The hyperfine ground state of a donor with 51 nuclei

A spin 1/2, S₁, has H = Σ A S₁·I (model values, MHz) with 1 × ⁷⁵As (I = 3/2, A = 60), 2 × ²⁹Si (I = 1/2, A = 40), 24 × ²⁹Si (I = 1/2, A = 20) and 24 × ²⁹Si (I = 1/2, A = 8). Bound the lowest energy E₀.

Bounds are rounded outwards (lower ones down, upper ones up), term by term in the sums for δ. Errors come from the printed bounds.

E₀ is at least the sum of the minima of H's parts, and for spins a ≤ b a dot product lies between −a(b+1) and ab. Nucleus by nucleus, E₀ ≥ −60×(1/2)×(3/2 + 1) − 2×40×(1/2)×(1/2 + 1) − 24×20×(1/2)×(1/2 + 1) − 24×8×(1/2)×(1/2 + 1) = −639.

Call the groups' total spins S₂ to S₅. A star of bonds has no sign problem, so by Perron–Frobenius the ground state has each at its largest size, K = 3/2 for S₂, 2×1/2 = 1 for S₃, 24×1/2 = 12 for S₄ and 24×1/2 = 12 for S₅. Lieb–Mattis gives its total spin, S = |3/2 + 1 + 12 + 12 − 1/2| = 26. The collinear state gives E₀ ≤ −(1/2)×(60×3/2 + 40×1 + 20×12 + 8×12) = −233, and group by group E₀ ≥ −60×(1/2)×(3/2 + 1) − 40×(1/2)×(1 + 1) − 20×(1/2)×(12 + 1) − 8×(1/2)×(12 + 1) = −297.

Slice the couplings into nested layers, each with one coupling to a sum of spins S(…):
  20 S₁·S₂ ≥ −20×(1/2)×(3/2 + 1) = −25
  20 S₁·S(2,3) ≥ −20×(1/2)×(5/2 + 1) = −35
  12 S₁·S(2,3,4) ≥ −12×(1/2)×(29/2 + 1) = −93
  8 S₁·S(2,3,4,5) ≥ −8×(1/2)×(53/2 + 1) = −110
So E₀ ≥ −263.

For spin 1/2 and A > 0 the ground state has every group up and the central spin down, mixed with single flip-flops. Its energy is −ΣAK/2 − δ, where the secular equation reads δ = Σ A²K/(2ΣAK + 2δ − A). Here 2ΣAK = 932 and A²K = 60²×3/2 = 5400, 40²×1 = 1600, 20²×12 = 4800, 8²×12 = 768. The right side falls with δ, so upper and lower bounds alternate, starting from half the largest A:
  δ ≤ 30 gives δ ≥ 5400/932 + 1600/952 + 4800/972 + 768/984 ≥ 5.79 + 1.68 + 4.93 + 0.78 = 13.18
  δ ≥ 13.18 gives δ ≤ 5400/898.36 + 1600/918.36 + 4800/938.36 + 768/950.36 ≤ 6.02 + 1.75 + 5.12 + 0.81 = 13.7
  δ ≤ 13.7 gives δ ≥ 5400/899.4 + 1600/919.4 + 4800/939.4 + 768/951.4 ≥ 6.004 + 1.74 + 5.109 + 0.807 = 13.66
  δ ≥ 13.66 gives δ ≤ 5400/899.32 + 1600/919.32 + 4800/939.32 + 768/951.32 ≤ 6.005 + 1.741 + 5.111 + 0.808 = 13.665
So E₀ ≥ −(932/4 + 13.665) = −246.665, and E₀ ≤ −246.66.

From above, couple spins of sizes a and b to c (a ⊗ b → c), step by step. In a coupled state Sᵢ acts as gᵢS(X) (projection theorem), with g = 1 at first. Joining X to Y adds the energy G times the product S(X)·S(Y), where G = Σ A gᵢgⱼ over the bonds between them:
  Align S(2,3,4) to 29/2: g = 2/29 for spin 1, 3/29 for spin 3/2 and 24/29 for spin 12.
  S₁ with S(2,3,4), 1/2 ⊗ 29/2 → 14: product (210 − 0.75 − 224.75)/2 = −7.75, G = 60×(3/29) + 40×(2/29) + 20×(24/29) = 740/29, energy −5735/29; g scales by (0.75 − 7.75)/210 = −1/30 and 31/30.
  S(1,2,3,4) with S₅, 14 ⊗ 12 → 26: product (702 − 210 − 156)/2 = 168, G = 8×(−1/30) = −4/15, energy −44.8.
So E₀ ≤ −5735/29 − 44.8 < −242.55, with S = 26.

Diagonalizing 5 states certifies −246.6623 ≤ E₀ ≤ −246.6622 MHz. Measured from the upper end, and relative to the 13.6622 that it gains below the collinear state, the errors are 2872% for nuclei, 368% for groups, 120% for layers, 0.020% for δ's lower bound on E₀ and 30% for the coupled state. At total Sᶻ = 26, ⟨Sᶻ⟩ ≈ −0.471 for S₁, 1.487 for S₂, 0.996 for S₃, 11.989 for S₄ and 11.998 for S₅, which add up to it apart from rounding.